A correlation in the Ising antiferromagnet on the hyperhoneycomb lattice

The infinite hyperhoneycomb lattice has sites A, B, C and D in each cell (x,y,z). The bonds are A–B, A–B(0,−1,0), A–D(0,0,−1), B–C, C–D, C–D(−1,0,0) and their translates, where a bare letter means cell 0. Each site has a spin + or −, and δᵢⱼ is 1 for equal spins and 0 otherwise. The Boltzmann weight has a factor (3/5)^δᵢⱼ for each bond. Up to a shift of the energy's zero, that is H = −ΣJσᵢσⱼ with βJ = −0.255. Bound ⟨δᵢⱼ⟩ on sites B and C, averaged over the lattice's symmetries, in any periodic Gibbs state.

Bounds are rounded outwards (lower ones down, upper ones up), and the gaps between them come from the printed numbers.

Averaging over lattice symmetries and reversing all spins keeps a state Gibbs. In a Gibbs state any finite set of free sites has Boltzmann probabilities given its boundary (the Dobrushin–Lanford–Ruelle equations), but the boundary's distribution is unknown. So any quantity's average lies between its least and greatest conditional mean, and terms that average to zero by symmetry may be added to it first. The tables give these conditional means, with one boundary state for each distinct row of means, and in each ⟨X⟩ is the wanted average.

Let site 0 = A be free, with the boundary 1 = B, 2 = B(0,−1,0), 3 = D(0,0,−1). Take X = δ₀₃.
boundary | odds +:− | X
+++ | 27:125 | 27/152
++− | 3:5 | 5/8
+−+ | 3:5 | 3/8
X is least at +++, so ⟨X⟩ ≥ 27/152. X is greatest at ++−, so ⟨X⟩ ≤ 5/8.

Let sites 0 = B(0,−1,0) and 1 = A be free, with the boundary 2 = A(0,−1,0), 3 = C(0,−1,0), 4 = B, 5 = D(0,0,−1). Take X = (δ₀₃ + δ₁₅)/2, Y = δ₀₁ and V = (δ₀₂ + δ₁₄)/2. By symmetry ⟨Y⟩ = ⟨V⟩.
boundary | odds ++:+−:−+:−− | X | Y | V | X + (10/7)(Y − V) | X + (3/5)(Y − V)
++++ | 81:375:375:625 | 57/182 | 353/728 | 57/182 | 0.558 | 0.416
+++− | 27:45:125:75 | 6/17 | 3/8 | 7/17 | 0.3004 | 0.331
++−+ | 27:45:125:75 | 7/17 | 3/8 | 6/17 | 0.443 | 17/40
++−− | 135:81:625:135 | 27/122 | 135/488 | 27/122 | 513/1708 | 0.255
+−+− | 3:5:5:3 | 1/2 | 3/8 | 1/2 | 0.321 | 17/40
X + (10/7)(Y − V) is least at ++−−, so ⟨X⟩ ≥ 513/1708. X + (3/5)(Y − V) is greatest at ++−+ and +−+−, so ⟨X⟩ ≤ 17/40.

Let sites 0 = B(0,−1,0), 1 = C(0,−1,0) and 2 = A be free, with the boundary 3 = A(0,−1,0), 4 = D(0,−1,0), 5 = D(−1,−1,0), 6 = B, 7 = D(0,0,−1). Take X = δ₀₁, Y = δ₀₇, V = δ₁₃ and W = δ₁₂. By symmetry ⟨Y⟩ = ⟨V⟩ and ⟨W⟩ = ⟨V⟩.
boundary | X | Y | V | W | X + (4/29)(Y − V) − (5/16)(W − V) | X − (3/20)(Y − V) − (1/54)(W − V)
+++++ | 0.4056 | 361/736 | 0.2782 | 0.6179 | 0.329 | 0.367
++++− | 19/44 | 25/44 | 51/176 | 91/176 | 0.399 | 0.386
+++−+ | 19/44 | 19/44 | 51/176 | 91/176 | 0.380 | 0.406
+++−− | 139/304 | 5/8 | 183/608 | 255/608 | 0.465 | 0.406
++−++ | 3/8 | 19/44 | 91/176 | 91/176 | 0.363 | 0.388
++−+− | 3/8 | 5/8 | 17/32 | 17/32 | 0.388 | 0.361
++−−+ | 3/8 | 3/8 | 17/32 | 17/32 | 0.353 | 0.398
++−−− | 3/8 | 19/28 | 61/112 | 61/112 | 0.393 | 0.355
+−−++ | 105/304 | 3/8 | 455/608 | 255/608 | 0.397 | 0.4075
+−−+− | 9/28 | 19/28 | 85/112 | 61/112 | 0.377 | 0.337
+−−−+ | 9/28 | 9/28 | 85/112 | 61/112 | 0.328 | 0.391
+−−−− | 297/992 | 361/496 | 0.76865 | 0.65978 | 0.32779 | 0.308
X + (4/29)(Y − V) − (5/16)(W − V) is least at +−−−−, so ⟨X⟩ ≥ 0.3277. X − (3/20)(Y − V) − (1/54)(W − V) is greatest at +−−++, so ⟨X⟩ ≤ 0.4075.

Using every such identity gives a linear program for the boundary states' probabilities. Each row below adds one set of free sites, which replaces any that it contains. Gaps are relative to |⟨δᵢⱼ⟩ − 1/2|, the distance from random states, which is 0.127 at the last row's midpoint.
region added | unknowns | ⟨δᵢⱼ⟩ ≥ | ⟨δᵢⱼ⟩ ≤ | gap | time
each single site | 3 | 0.177 | 0.625 | 353% | <0.01 s
D(0,0,−1), A | 4 | 0.276 | 0.485 | 165% | <0.01 s
B(0,−1,0), A | 10 | 0.306 | 0.425 | 94% | 0.01 s
B(0,−1,0), C(0,−1,0), A | 12 | 0.344 | 0.401 | 45% | 0.02 s
A, B, A(0,1,0) | 22 | 0.344 | 0.398 | 43% | 0.04 s
D(0,0,−1), B(0,−1,0), C(0,−1,0), A | 24 | 0.355 | 0.392 | 29% | 0.03 s
D(0,0,−1), D(0,1,−1), A, B, A(0,1,0) | 38 | 0.364 | 0.384 | 16% | 0.04 s
D(0,0,−1), D(0,1,−1), A, B, C, A(0,1,0) | 44 | 0.365 | 0.382 | 13% | 0.04 s
D(0,0,−1), B(0,−1,0), C(0,−1,0), A, B, C, A(0,1,0) | 144 | 0.365 | 0.381 | 13% | 0.3 s
D(0,0,−1), D(0,1,−1), B(0,−1,0), C(0,−1,0), A, B, C, A(0,1,0) | 152 | 0.365 | 0.381 | 13% | 0.8 s

In row 8, the range is [0.336, 0.415] from one region and its own symmetries alone, the same with identities between single sites and [0.365, 0.382] with those between pairs. The largest shifts, in total variation, that each neighbour alone can cause in a site's distribution sum to as much as 3×1/4 = 0.750, so Dobrushin's criterion proves the Gibbs state unique. With the weight (3/5)^(δᵢⱼ) changed to w^(δᵢⱼ), row 8 gives [0.054, 0.325] at w = 1/4, [0.209, 0.328] at w = 2/5, [0.427, 0.430] at w = 3/4 and [0.454, 0.455] at w = 5/6.